A sum of squares for two coupled anharmonic coordinates

(a) A particle in two dimensions has H = −∇² + V with V = x⁴/4 − x²y/4 + 4y² (ħ²/2m = 1). E₀ is its lowest energy. Enclose E₀ between a sum of squares and a Gaussian.
(b) As in (a), with V = 9x⁴ − x²y/4 + 4y².

Bounds are rounded outwards (lower ones down, upper ones up). Gaps and percentages come from the rounded numbers as printed.

(a) For any real vector field W, H = ΣAᵢ†Aᵢ + U with Aᵢ = ∂ᵢ + Wᵢ and U = V + div W − |W|². So E₀ ≥ min U.

W = (3x/4, 3y/4) has div W = 3/2 and |W|² = 9x²/16 + 9y²/16, so
  U = x⁴/4 − x²y/4 − 9x²/16 + 55y²/16 + 3/2
    = (1/4)(x² − y/2 − 9/8)² + (27/8)(y − 1/24)² + 603/512
and E₀ ≥ 603/512 > 1.17.

W = (x/2, 23y/12) has div W = 29/12 and |W|² = x²/4 + 529y²/144, so
  U = x⁴/4 − x²y/4 − x²/4 + 47y²/144 + 29/12
    = (1/4)(x² − y/2 − 1/2)² + (19/72)(y − 9/38)² + 4267/1824
and E₀ ≥ 4267/1824 > 2.33.

Upper bound. Let ψ² be Gaussian with variances (α, β) and mean (0, y₀), so that its kinetic energy is 1/(4α) + 1/(4β). Here ⟨V⟩ = 3α²/4 − y₀α/4 + 4y₀² + 4β. With α = 1/2, β = 1/4 and y₀ = 0, E₀ ≤ (1/2 + 1) + (3/16 + 1) = 43/16 < 2.69.

So 2.33 ≤ E₀ ≤ 2.69, a gap of 14% of the zero-point energy. Numerically (uncertified) E₀ ≈ 2.666. On the same scale the lower bounds 1.17 and 2.33 miss it by 56% and 13%, and the upper by 0.90%.

(b) W = (2x, 23y/12) has div W = 47/12 and |W|² = 4x² + 529y²/144, so
  U = 9x⁴ − x²y/4 − 4x² + 47y²/144 + 47/12
    = 9(x² − y/72 − 17/72)² + x²/4 + (187/576)(y − 1/11)² + 5405/1584
and E₀ ≥ 5405/1584 > 3.41.

W = (2x, 31y/16 − 1/80) has div W = 63/16 and |W|² = 4x² + 961y²/256 − 31y/640 + 1/6400, so
  U = 9x⁴ − x²y/4 − 4x² + 63y²/256 + 31y/640 + 25199/6400
    = 9(x² − y/72 − 9/40)² + x²/20 + (563/2304)(y − 9/563)² + 784069/225200
and E₀ ≥ 784069/225200 > 3.48.

Upper bound. Here ⟨V⟩ = 27α² − y₀α/4 + 4y₀² + 4β. With α = 1/6, β = 1/4 and y₀ = 0, E₀ ≤ (3/2 + 1) + (3/4 + 1) = 17/4 = 4.25.

So 3.48 ≤ E₀ ≤ 4.25, a gap of 18% of the zero-point energy. Numerically (uncertified) E₀ ≈ 4.205. On the same scale the lower bounds 3.41 and 3.48 miss it by 19% and 17%, and the upper by 1.1%.